Flux 0 or π in the spinless t–V model on a chain with triangles, 7-rings and four sites per cell

Spinless fermions move on an infinite one-dimensional lattice with sites A, B, C and D in each cell. Each cell's bonds, with the far end's cell offset in brackets, are of four types:
  α: A–C, A–D
  β: C–D
  γ: A–B(1), B–A(1)
  δ: C–D(1)
Coordination numbers are 4 for A, 2 for B, and 3 for C and D.

  H = Σ_bonds [−t T_ij + V n_i n_j],

with T_ij = c†_i c_j + h.c. and n_i = c†_i c_i. Here t = 1 and V = 3. In a second model t has the opposite sign on A–C and B–A(1), in every cell. Which has the lower ground-state energy per site e, at n = 1/8, 1/4, 1/2, 5/8 and 3/4 fermions per site?

Bounds are rounded outwards (lower ones down, upper ones up). Gaps come from the printed numbers.

Only the product of signs around a ring matters. The mean diagonal element of the k-th power of the matrix −t_ij sums closed walks of k steps. For k = 2 to 5 it is 3, −1.5, 16 and −17.5 in the first model, and 3, 1.5, 16 and 17.5 in the second, so rings of three sites tell them apart.

Lower bounds come from Anderson's argument. In a symmetry-averaged state equivalent terms have equal means, so one cell of H − μ Σ n_i has the same mean as any cluster operator h with the same total coefficient for each type of term. That mean is at least the lowest level of h over all particle numbers. The equivalent sites are C ~ D. In the second model the symmetries may change signs of c, so within a type a hopping on a reversed bond counts with a minus sign. The coefficients are optimized on the sites B0 C0 A1 C1 D1 B2, and then on B0 C0 A1 C1 D1 A2 B2 C2 D2 A3 C3 D3 B4, in 3 s a point. Sites are named by position, so B1 is site B of cell 1. Upper bounds are from matrix-product states of bond dimension up to 56. The gap between the two is given relative to the energy that the upper bound gains over uncorrelated sites, filled at random.

For the first model at n = 1/2, with sites numbered from 1 as listed, the coefficients on six sites, at μ = 2.67, round to
  h = −0.71 T_34 − 1.29 T_35 − T_45 − 2(T_13 + T_36)/2 − T_25 + 2.87 n_3 n_4 + 3.13 n_3 n_5 + 3 n_4 n_5 + 6(n_1 n_3 + n_3 n_6)/2 + 3 n_2 n_5 − 2.67 n_3 − 2.67(n_1 + n_6)/2 − 1.2 n_2 − 1.63 n_4 − 2.51 n_5.
With 0, 1, 2, … fermions the lowest levels are about 0.00, −4.78, −6.21, −6.845, −6.848, −2.76, 7.32. The proved minimum gives e ≥ [−6.8480 + 2.67 × 2]/4 = −0.3770. A separate certificate, not shown, has less rounded coefficients, and its own minimum over all particle numbers gives −0.3767.

For the second, the coefficients on six sites, at μ = 2.67, round to
  h = 0.88 T_34 − 1.12 T_35 − T_45 + T_13 − T_36 − T_25 + 2.74 n_3 n_4 + 3.26 n_3 n_5 + 3 n_4 n_5 + 3 n_1 n_3 + 3 n_3 n_6 + 3 n_2 n_5 − 2.67 n_3 − 1.34 n_1 − 1.33 n_6 − 1.26 n_2 − 1.53 n_4 − 2.55 n_5.
The levels are about 0.00, −4.26, −6.11, −6.706, −6.706, −2.88, 7.32. The proved minimum gives e ≥ [−6.7060 + 2.67 × 2]/4 = −0.3415.

The table's other lower bounds, including all those on 13 sites, come from separate certificates that are not shown. Unless stated otherwise, what follows uses the better lower bound in each row.
n | model | lower bound, 6 sites | lower bound, 13 sites | upper bound | uncorrelated sites | gap
1/8 | first | −0.3879 | −0.3526 | −0.3367 | 0.0703 | 3.9%
1/8 | second | −0.3063 | −0.2888 | −0.2712 | 0.0703 | 5.2%
1/4 | first | −0.6135 | −0.5669 | −0.5506 | 0.2813 | 2.0%
1/4 | second | −0.5131 | −0.4528 | −0.4034 | 0.2813 | 7.2%
1/2 | first | −0.3767 | −0.3097 | −0.2898 | 1.1250 | 1.4%
1/2 | second | −0.3415 | −0.2736 | −0.2540 | 1.1250 | 1.4%
5/8 | first | 0.2660 | 0.3542 | 0.3730 | 1.7578 | 1.4%
5/8 | second | 0.2930 | 0.3818 | 0.4045 | 1.7578 | 1.7%
3/4 | first | 1.2983 | 1.3355 | 1.3367 | 2.5313 | 0.10%
3/4 | second | 1.2415 | 1.2710 | 1.2726 | 2.5313 | 0.13%

The second energy minus the first lies, at
  n = 1/8: between −0.2888 + 0.3367 = 0.0479 and −0.2712 + 0.3526 = 0.0814, so the first model is lower.
  n = 1/4: between −0.4528 + 0.5506 = 0.0978 and −0.4034 + 0.5669 = 0.1635, so the first model is lower.
  n = 1/2: between −0.2736 + 0.2898 = 0.0162 and −0.2540 + 0.3097 = 0.0557, so the first model is lower.
  n = 5/8: between 0.3818 − 0.3730 = 0.0088 and 0.4045 − 0.3542 = 0.0503, so the first model is lower.
  n = 3/4: between 1.2710 − 1.3367 = −0.0657 and 1.2726 − 1.3355 = −0.0629, so the second model is lower.
The 6-site bounds already decide n = 1/8, 1/4 and 3/4. By continuity the two energies cross between n = 5/8 and 3/4.